Saturation field of competing exchange on the bilayer J₁–J₂ square lattice, J = (−1, 0.6, 0.8)

Spins 1/2 sit on the infinite bilayer J₁–J₂ square lattice. Its 2D cell has two sites (A1, A2), and A1(1,0) is A1 shifted by (1,0) cells. Each cell's nine bonds form three symmetry classes:
class 1, J₁ = −1: A1–A1(1,0), A1–A1(0,1), A2–A2(1,0), A2–A2(0,1) (in a layer, making separate nets)
class 2, J₂ = 0.6: A1–A1(1,1), A1–A1(1,−1), A2–A2(1,1), A2–A2(1,−1) (in a layer, making separate nets)
class 3, J₃ = 0.8: A1–A2 (rungs, making dimers)
H = Σ J Sᵢ·Sⱼ − h Σ Sᶻᵢ counts each bond once, with ħ = 1. Bound h*, the least h at which the fully polarized state is a ground state.

Bounds are rounded outwards (lower ones down, upper ones up), and a tiny safety margin can shift even round values. Gaps and percentages come from the printed bounds.

Let p₁, p₂, p₃ average the singlet projector Π = 1/4 − S·S by class, and n average ν = 1/2 − Sᶻ. A cell's energy exceeds the polarized state's by 4p₁ − 2.4 p₂ − 0.8 p₃ + 2hn. Since 0 ≤ Πᵢⱼ ≤ νᵢ + νⱼ, and the antiferromagnetic couplings sum to 3.2 at A1, h* ≤ 3.2.

Give a magnon, or one flipped spin, the amplitudes u = 1, −1 on A1, A2, changing sign with each step along the second axis. A bond's Π is then (Δu)²/2, and by class Σ(Δu)² is 2 × 2² = 8, 4 × 2² = 16 and 4. So h* ≥ (−8 + 0.6 × 16 + 0.8 × 4)/(2 × 2) = 6/5 = 1.2.

Each of these optimized states lies below the polarized one for h under its entry, by interval arithmetic.
state | h* ≥
two magnons over 3000 nearby relative positions, with Bloch phases (0°, 0°) per cell | 1.279
three magnons over 9000 nearby relative positions, with Bloch phases (180°, 0°) per cell | 1.208
four unentangled spins, repeated by (1,0) (0,2), with n = 0.04 | 1.155
one 16-site cluster, repeated by (2,2) (2,−2), with n = 0.14 | 1.193
one 16-site cluster joined by four 4-site gates, repeated by (2,2) (2,−2), with n = 0.17 | 1.215
A search for compact bound states of four magnons found none that beats one magnon.

Spread the coefficients of 4p₁ − 2.4 p₂ − 0.8 p₃ + 2hn over a cluster to make an operator W, perhaps with added terms whose weights cancel over equivalent places. If W ≥ 0, then summing its symmetry copies shows that no state lies below the polarized one, so h* ≤ h. Here are six of 49 clusters tried with tuned weights, each the best trade-off of bound and simplicity in its size range, except IV, picked as a weaker contrast:
I, a triangle with three of its 15 neighbours: A1, A1(1,0), A1(0,−1), A2, A1(1,1), A1(−1,−1)
II, a square with four of its 24 neighbours: A1, A2, A2(1,1), A1(1,1), A1(0,1), A1(1,0), A1(−1,1), A1(0,2)
III, A1 with its nine neighbours: A1, A2, A1(1,0), A1(−1,0), A1(0,1), A1(0,−1), A1(1,1), A1(1,−1), A1(−1,1), A1(−1,−1)
IV, a class-3 bond with eight of its 16 neighbours: A1, A2, A1(1,0), A1(−1,0), A1(0,1), A1(0,−1), A2(1,0), A2(−1,0), A2(0,1), A2(0,−1)
V, a triangle with nine of its 15 neighbours: A1, A1(1,0), A1(0,−1), A1(1,−1), A2, A1(−1,1), A1(−1,0), A1(0,1), A1(1,1), A1(−1,−1), A1(2,0), A1(0,−2)
VI, A1 with its nine neighbours and four further sites: A1, A2, A1(1,0), A1(−1,0), A1(0,1), A1(0,−1), A1(1,1), A1(1,−1), A1(−1,1), A1(−1,−1), A1(2,0), A1(−2,0), A1(0,2), A1(0,−2)
The table has the best h at which a search by Newton's method certified each, to 0.001, with the number of free weights in brackets.
cluster | sites | equal weights | tuned weights | added pair terms | added three-site terms | gap relative to 1.279 | seconds
I | 6 | 2.780 | 1.876 (5) | 1.874 (9) | 1.865 (17) | 46% | 2
II | 8 | 2.749 | 1.691 (10) | 1.641 (26) | 1.620 (86) | 27% | 6
III | 10 | 4.175 | 1.622 (5) | 1.599 (11) | 1.599 (32) | 25% | 6
IV | 10 | 2.551 | 1.786 (2) | 1.768 (4) | 1.731 (8) | 35% | 8
V | 12 | 4.573 | 1.577 (20) | 1.523 (74) | not run | 19% | 29
VI | 14 | 5.174 | 1.557 (8) | 1.498 (24) | not run | 17% | 52

At h = 1.56, number the sites of VI from 1 to 14 and share out these weights evenly:
Π, class 1, total 4: 1.851 over 1–3, 1–4, 1–5, 1–6; 1.886 over 3–7, 3–8, 4–9, 4–10, 5–7, 5–9, 6–8, 6–10; 0.263 over 3–11, 4–12, 5–13, 6–14
Π, class 2, total −2.4: −1.053 over 1–7, 1–8, 1–9, 1–10; −0.644 over 3–5, 3–6, 4–5, 4–6; −0.703 over 7–11, 7–13, 8–11, 8–14, 9–12, 9–13, 10–12, 10–14
Π, class 3, total −0.8: −0.8 over 1–2
ν, total 3.12: 1.158 over 1; 0.718 over 2; −0.087 over 3, 4, 5, 6; 0.855 over 7, 8, 9, 10; 0.476 over 11, 12, 13, 14
With 1 to 6 flipped spins, W's lowest levels are 0.00099, 0.00087, 0.00090, 0.034, 0.078, 0.13, and no other sector of flipped spins goes below the least of them. Interval Cholesky factorization proves W ≥ 0.00087 outside the polarized state, where it vanishes, so h* ≤ 1.56. The table's 1.557 comes from a separate certificate at that h, with the weights tuned to seven decimals.

The best upper bound is the table's entry for VI with added pair terms, whose certificate isn't printed. So 1.279 ≤ h* ≤ 1.498. Cluster VI closes 89% of the distance from 3.2 to 1.279. The softest single magnon found would put the threshold at 1.200, which the state of two magnons proves too low by at least 0.079.